Bound states of a waveguide dead end with one lead

· · · A B ·
· · · C D E
F G H I · ↓
J · K · · ·

The lettered columns are 5, 3, 4, 3, 4 and 3 wide, and the rows, from the top, 5, 3, 5 and 4 high. The arrow continues its row or column to infinity. With hard walls, bound the eigenvalues λₙ of −∇² below the continuum.

Bounds are rounded outwards (lower ones down, upper ones up). Gaps and binding energies come from the printed numbers.

The lead is 3 wide, so the continuum's edge is π²/9 = 1.096623. Cutting off the lead and separating these pieces, with Neumann conditions on all sides that aren't entirely wall, can only lower any level that lies below the edge:

piece | size | hard on | levels/π²
AB | 7×5 | left, right, top | (1/7)² + (1/10)² = 149/4900; (2/7)² + (1/10)² = 449/4900; (1/7)² + (3/10)² = 541/4900; too high: (2/7)² + (3/10)² = 841/4900
CDE | 10×3 | left, right | (1/10)² + 0 = 1/100; (1/5)² + 0 = 1/25; (3/10)² + 0 = 9/100; too high: (1/10)² + (1/3)² = 109/900
FJ | 5×9 | left, bottom, top | (1/10)² + (1/9)² = 181/8100; (1/10)² + (2/9)² = 481/8100; (3/10)² + (1/9)² = 829/8100; too high: (1/10)² + (1/3)² = 109/900
G | 3×5 | bottom, top | 0 + (1/5)² = 1/25; too high: (1/3)² + (1/5)² = 34/225
HK | 4×9 | bottom, top | 0 + (1/9)² = 1/81; 0 + (2/9)² = 4/81; (1/4)² + (1/9)² = 97/1296; too high: 0 + (1/3)² = 1/9
I | 3×5 | right, bottom | (1/6)² + (1/10)² = 17/450; too high: (1/6)² + (3/10)² = 53/450

With 14 values below 1/9, at most 14 levels lie there. Hard walls around ABCD (7×8, with 113/3136, 65/784 and 305/3136), FJ (5×9, with 106/2025 and 181/2025) and GHI (10×5, with 1/20 and 2/25) prove at least seven.

Cut each lead off. A hard wall at the cut raises the levels. A Robin wall with the coefficient κ = √(t − ε), where t is that lead's threshold, can only lower any level that lies below the energy ε. With ε at the edge, finite elements (Lehmann–Goerisch from below, Ritz from above) bracket the count:

lead kept, in widths | Robin levels ≥ | hard levels ≤ | count | time
0 | 0.3388, 0.3560, 0.4278, 0.6500, 0.7438, 0.7914, 0.8545, 0.8878, 1.024, 1.073, 1.265 | 0.3398, 0.3562, 0.4279, 0.6501, 0.7524, 0.8094, 0.8757, 0.9036, 1.074, 1.231 | 9 to 10 | 0.9 s
1/2 | 0.3393, 0.3561, 0.4278, 0.6500, 0.7497, 0.8026, 0.8674, 0.8927, 1.052, 1.074, 1.260 | 0.3395, 0.3562, 0.4279, 0.6501, 0.7507, 0.8053, 0.8715, 0.8967, 1.074, 1.150 | 9 to 10 | 0.9 s
3/2 | 0.3393, 0.3561, 0.4278, 0.6500, 0.7501, 0.8039, 0.8695, 0.8944, 1.065, 1.074, 1.223 | 0.3394, 0.3562, 0.4279, 0.6501, 0.7503, 0.8041, 0.8698, 0.8948, 1.074, 1.092, 1.264 | 10 | 1.0 s

Putting ε at each level gives the lower bounds below, and trial tails that decay at the rate κ give the upper ones. Binding is the edge minus the upper bound.

n | κ | lower | upper | binding/edge | gap/binding
1 | 0.8701 | 0.339385 | 0.339388 | 69.1% | 0.00040%
2 | 0.8604 | 0.356110 | 0.356115 | 67.5% | 0.00068%
3 | 0.8177 | 0.427846 | 0.427849 | 61.0% | 0.00045%
4 | 0.6681 | 0.650085 | 0.650090 | 40.7% | 0.0011%
5 | 0.5884 | 0.750203 | 0.750223 | 31.6% | 0.0058%
6 | 0.5408 | 0.804011 | 0.804027 | 26.7% | 0.0055%
7 | 0.4763 | 0.869648 | 0.869654 | 20.7% | 0.0026%
8 | 0.4494 | 0.894606 | 0.894612 | 18.4% | 0.0030%
9 | 0.1532 | 1.07311 | 1.07313 | 2.14% | 0.085%
10 | 0.1477 | 1.07476 | 1.07478 | 1.99% | 0.092%

So exactly ten levels lie below the edge. The maps give the trial probabilities in percent (uncertified), with the sign of ψ, or ± where both signs matter.

n = 1, with under 1% in the lead:
 ·  ·  · 23 42  ·
 ·  ·  · 11 19 <1
 1  1  2  1  ·  ·
<1  · <1  ·  ·  ·

n = 2, with under 1% in the lead:
  ·   ·   ·  −1  −3   ·
  ·   ·   ·  <1  −1  <1
+25 +23 +35  +4   ·   ·
 +5   ·  +3   ·   ·   ·

n = 3, with under 1% in the lead:
  ·   ·   ·  <1  <1   ·
  ·   ·   ·  <1  <1  <1
+41  ±4 −31  −8   ·   ·
+13   ·  −3   ·   ·   ·

n = 4, with under 1% in the lead:
  ·   ·   ·  ±1  +1   ·
  ·   ·   ·  −2  <1  <1
±12 +31 ±14 −17   ·   ·
−22   ·  <1   ·   ·   ·

n = 5, with under 1% in the lead:
  ·   ·   · +14 +24   ·
  ·   ·   · −16 −18  −1
 ±4  −2  ±4  −6   ·   ·
 +7   ·  +4   ·   ·   ·

n = 6, with 1% in the lead:
  ·   ·   ·  +8  ±7   ·
  ·   ·   ·  ±1 −16  −3
±11  ±2 ±11 +17   ·   ·
−16   ·  −7   ·   ·   ·

n = 7, with 1% in the lead:
  ·   ·   ·  +7 −10   ·
  ·   ·   · +10  ±9  −4
−16  +8  ±8  ±1   ·   ·
+16   · −10   ·   ·   ·

n = 8, with 1% in the lead:
  ·   ·   ·  +8 −13   ·
  ·   ·   · +11  ±7  −4
 +4  −2 ±12  −5   ·   ·
 −3   · +30   ·   ·   ·

n = 9, with 22% in the lead:
  ·   ·   · +10  −9   ·
  ·   ·   ·  ±1  ±3 +15
±10  −6  +9  −5   ·   ·
 −2   ·  −8   ·   ·   ·

n = 10, with 21% in the lead:
  ·   ·   ·  +3  ±3   ·
  ·   ·   ·  ±1  ±3 +14
±15  +8 −13  +6   ·   ·
 +3   · +10   ·   ·   ·